An infinite linear chain of As, with a cell of 3.4 bohr and model ions

The chain runs along x with period a = 3.4 bohr, and each cell holds As at (0, 0, 0), given as (x/a, y, z) with y and z in bohr. The atoms are clamped model ions, with Z = 5, r_c = 0.9 for As. They repel as point charges, and attract an electron by −Z[erf(2r/r_c + 2) + erf(2r/r_c − 2)]/2r. Electrons, N = 5 per cell, move in all of three-dimensional space with kinetic energy p²/2 and repulsion 1/r (atomic units). Bound the ground-state energy per cell, e, in the limit of long periodic supercells. Then do the same for a second geometry (linear chain), with N = 5. That chain runs along x with period a = 6.1 bohr, and each cell holds As at (0, 0, 0), given as (x/a, y, z) with y and z in bohr.

Bounds are rounded outwards (lower ones down, upper ones up). Gaps, percentages and bounds on energy differences come from the printed numbers.

From below. Replace the repulsion by erf(r/s)/r with s = 1.5, which is smaller and has a positive Fourier transform. Its energy then lies above its tangent at any reference charge (Onsager). Neutralize each ion by Gaussian clouds ∝ exp(−r²/w²), with the charges 2.7 (w = 1.8) + 2.3 (w = 1.9). The electrons become independent, and a cloud of charge q adds q erf(r/√(w² + s²))/r to its ion's potential, which makes it short-ranged:

r | 0.4 | 0.9 | 2 | 3 | 4
As | 1.6 | −0.51 | −0.59 | −0.12 | −0.022

The constants per cell are −N/(s√π) = −1.881 for the electrons' self-energy, −4.685 for the clouds', and 0.816 from the leftover repulsions Σqq′ erfc(d/√(w² + w′² + s²))/d between sites at distance d. They come from these pairs, at unrounded d:

pair | d | number per cell | energy
As–As | 3.400 | 1 | 0.811
As–As | 6.800 | 1 | 0.005
others | – | – | 4×10⁻⁶

Neumann walls can only lower the levels, so cut space at a centred tube of cross-section 10 × 10. Outside it the potential exceeds −0.0038, so nothing there lies below the Fermi level, −0.0506. Each screened ion's potential is negative from the walls on, so adding its mirror images lowers the potential inside and makes it periodic. Those bands are certified with 924 cosine and plane waves, where a Schur complement for the others costs 0.0024, and on 36 k-points, where concavity in k costs 0.0016. With both allowances they sum to at least −1.650, and the occupied ones, with all but the farthest waves' part of that complement, are:

band | parity | near k = 0 | sampled range | electrons | energy
1 | even in y, even in z | −0.707 | −0.707 to −0.399 | 2 | −1.168
2 | even in y, odd in z | −0.224 | −0.224 to 0.174 | 1.28 | −0.212
3 | odd in y, even in z | −0.224 | −0.224 to 0.174 | 1.28 | −0.212
4 | even in y, even in z | 0.008 | −0.163 to 0.104 | 0.44 | −0.055
The energies total −1.647. Concavity, the farthest waves and rounding take off another 0.003.

From above. Take Bloch orbitals that vanish on the walls (779 waves, periodic parts frozen around each of 12 k-points). Confining the electric field to the tube can only raise its energy (Thomson), which bounds the electrostatics by an Ewald sum over mirror images, whose cores only repel. The freezing damps exchange at separation r by no more than a factor 1 − (r/22)², and what lies beyond is negative and dropped.

trial state | kinetic | ions and Hartree ≤ | exchange ≤ | e ≤ | time
unpolarized | 2.451 | −6.911 | −1.463 | −5.92 | 0.9 s

The lower bound depends on the clouds as follows, each with its own s. The sums list the three constants in the order above, and gaps are relative to the trial state's exchange energy.

clouds | s | constants + bands | e ≥ | gap to −5.92, over 1.463 | time
points (w = 0) | 2.3 | −1.226 − 6.132 + 0.269 − 1.352 | −8.45 | 173% | 0.5 s
5 (w = 1.9) | 1.5 | −1.881 − 4.583 + 0.875 − 1.811 | −7.40 | 101% | 0.5 s
2.7 (w = 1.8) + 2.3 (w = 1.9) | 1.5 | −1.881 − 4.685 + 0.816 − 1.650 | −7.40 | 101% | 0.5 s

At fixed clouds, s trades two losses, measured here in the best trial state: the dropped repulsion erfc(r/s)/r, mirror images included, and the energy of the density's fluctuations about its mean.

s | dropped repulsion | fluctuations | constants + bands | e ≥
0.68 | 0.125 | 2.79 | −4.148 − 5.229 + 0.551 − 0.433 | −9.26
1 | 0.275 | 1.56 | −2.821 − 5.046 + 0.631 − 0.735 | −7.98
1.5 | 0.629 | 0.786 | −1.881 − 4.685 + 0.816 − 1.650 | −7.40
1.9 | 1.00 | 0.508 | −1.485 − 4.368 + 1.014 − 2.705 | −7.55
2.2 | 1.32 | 0.383 | −1.282 − 4.131 + 1.188 − 3.578 | −7.81

The walls can also be moved in. The spreads are the electrons' uncertified rms y and z.

tube | potential outside ≥ | e ≥ (Neumann) | spread | e ≤ (Dirichlet) | spread
6 × 6 | −0.16 | −7.76 | some at the floor | −5.43 | 1.13, 1.13
8 × 8 | −0.028 | −7.45 | 1.38, 1.38 | −5.85 | 1.27, 1.27
10 × 10 | −0.0038 | −7.40 | 1.36, 1.36 | −5.92 | 1.34, 1.34

So −7.40 ≤ e ≤ −5.92, a gap of 0.296 per electron. Per cell it is 101% of the trial exchange energy and 25% of the upper bound's size. Narrowing the tube to 6 × 6 costs 0.36 below and 0.49 above, and there the proved floor outside, which is not sharp, limits the Fermi level. At s = 1.5 the two losses make up 42.5% and 53.1% of the gap, and the band sum's allowances 0.3%, which leaves 4.1% for the rest.

The second chain. With s = 1.9 and the clouds 2.7 (w = 1.8) + 2.3 (w = 2.2), the pair terms include 0.047 from 1 As–As at 6.100. In a tube of 10 × 10, the floor outside is −0.011 and the bands fill to −0.149:

band | parity | near k = 0 | sampled range | electrons | energy
1 | even in y, even in z | −0.554 | −0.554 to −0.518 | 2 | −1.074
2 | even in y, even in z | −0.042 | −0.228 to −0.042 | 1 | −0.203
3 | even in y, odd in z | −0.165 | −0.165 to −0.120 | 1 | −0.159
4 | odd in y, even in z | −0.165 | −0.165 to −0.120 | 1 | −0.159
The energies total −1.595. Concavity, the farthest waves and rounding take off another 0.002.

trial state | kinetic | ions and Hartree ≤ | exchange ≤ | e ≤ | time
unpolarized | 1.956 | −6.712 | −1.176 | −5.93 | 0.8 s

clouds | s | constants + bands | e ≥ | gap to −5.93, over 1.176 | time
points (w = 0) | 2.8 | −1.007 − 5.037 + 0.008 − 1.710 | −7.75 | 155% | 0.6 s
5 (w = 2) | 1.9 | −1.485 − 4.140 + 0.047 − 1.620 | −7.20 | 108% | 0.7 s
2.7 (w = 1.8) + 2.3 (w = 2.2) | 1.9 | −1.485 − 4.163 + 0.047 − 1.597 | −7.20 | 108% | 0.6 s

s | dropped repulsion | fluctuations | constants + bands | e ≥
0.85 | 0.117 | 2.24 | −3.319 − 4.820 + 0.015 − 0.444 | −8.57
1.3 | 0.269 | 1.19 | −2.170 − 4.566 + 0.024 − 0.798 | −7.51
1.9 | 0.551 | 0.639 | −1.485 − 4.163 + 0.047 − 1.597 | −7.20
2.4 | 0.828 | 0.425 | −1.175 − 3.819 + 0.082 − 2.388 | −7.30
2.8 | 1.07 | 0.322 | −1.007 − 3.556 + 0.123 − 3.041 | −7.49

tube | potential outside ≥ | e ≥ (Neumann) | spread | e ≤ (Dirichlet) | spread
6 × 6 | −0.21 | −7.66 | 1.42, 1.42 | −5.40 | 1.13, 1.07
8 × 8 | −0.052 | −7.26 | 1.43, 1.43 | −5.83 | 1.31, 1.29
10 × 10 | −0.011 | −7.20 | 1.42, 1.42 | −5.93 | 1.38, 1.41

So −7.20 ≤ e ≤ −5.93, a gap of 0.254 per electron. Per atom, the second energy minus the first lies between −1.28 and 1.47, though the upper bounds alone differ by −0.01.